Ground state of 5 logarithmic charges on the half-line x > −1 beside 2 fixed charges

5 classical unit charges move on the half-line x > −1, with the pair energy −ln|x − x′|. Each also has the energy U(x) = x − 3 ln|x + 1| − 5 ln|x|, from a uniform field, a charge 3 fixed at −1 and a charge 5 fixed at 0. Find the lowest energy E₀, and how many charges lie on each side of 0.

Bounds, including the cost of any other n, are rounded outwards (lower ones down, upper ones up). Gaps come from the printed bounds.

With the order fixed, and the number n of charges left of 0, every term is convex, so the energy lies above its tangent plane and a stationary point is that sector's minimum. Following Stieltjes, let y = Π(x − x_i). The force on x_i from the other mobile charges is y″/(2y′), and must equal U′ = 1 − 3/(x + 1) − 5/x. So (x² + x)y″ + (−2x² + 14x + 10)y′ vanishes at all 5 zeros of y, and is a multiple of y. The leading power fixes the factor as −10x + λ, with λ still free.

Moving −10xy to the left leaves a tridiagonal eigenvalue problem for λ:
1 ↦ 10x
x ↦ 8x² + 14x + 10
x² ↦ 6x³ + 30x² + 22x
x³ ↦ 4x⁴ + 48x³ + 36x²
x⁴ ↦ 2x⁵ + 68x⁴ + 52x³
x⁵ ↦ 90x⁵ + 70x⁴
The leading minors of λ minus this matrix, by the three-term recursion, are
λ
λ² − 14λ − 100
λ³ − 44λ² + 144λ + 3000
λ⁴ − 92λ³ + 2040λ² − 888λ − 122400
λ⁵ − 160λ⁴ + 8088λ³ − 130456λ² − 91968λ + 7699200
λ⁶ − 250λ⁵ + 22348λ⁴ − 845496λ³ + 11363472λ² + 16100640λ − 675792000

The last has 6 real roots. Each gives a y with a different n, as isolating its zeros in interval arithmetic shows, so every sector is covered. Σx and E use the unrounded zeros.
λ | Σx | zeros | n | E, at least
−6.594 | 48.297 | 4.026, 6.315, 8.984, 12.275, 16.697 | 0 | −56.473204
10.37 | 39.815 | −0.665, 5.215, 8.028, 11.387, 15.85 | 1 | −46.8302
29.009 | 30.495 | −0.756, −0.528, 6.713, 10.257, 14.81 | 2 | −32.3756
49.45 | 20.275 | −0.809, −0.635, −0.43, 8.678, 13.471 | 3 | −13.0225
71.766 | 9.117 | −0.845, −0.703, −0.539, −0.357, 11.561 | 4 | 11.4447
95.999 | −3 | −0.871, −0.752, −0.614, −0.462, −0.3 | 5 | 41.3650
Each sector attains its E, so −56.473204 ≤ E₀ ≤ −56.473203, with n = 0. Any other n costs at least 9.6 more. For n = 0, y ≈ x⁵ − 48.30x⁴ + 883.2x³ − 7617x² + 30869x − 46814.

Cluster bounds, for comparison. Averaging over all subsets of m charges, E is 20/(m(m − 1)) times the mean energy of a subset in the weaker field tU, with t = (m − 1)/4. The same equation gives a subset's minimum. The last column is the gap per pair, relative to the unit coupling.
m | t | best positions | minimum | factor | lower bound | gap
2 | 1/4 | 5.191, 14.126 | −6.13404 | 10 | −61.341 | 49%
3 | 1/2 | 4.559, 8.98, 15.437 | −17.59575 | 10/3 | −58.653 | 22%
4 | 3/4 | 4.233, 7.224, 10.99, 16.19 | −34.38773 | 5/3 | −57.313 | 8.4%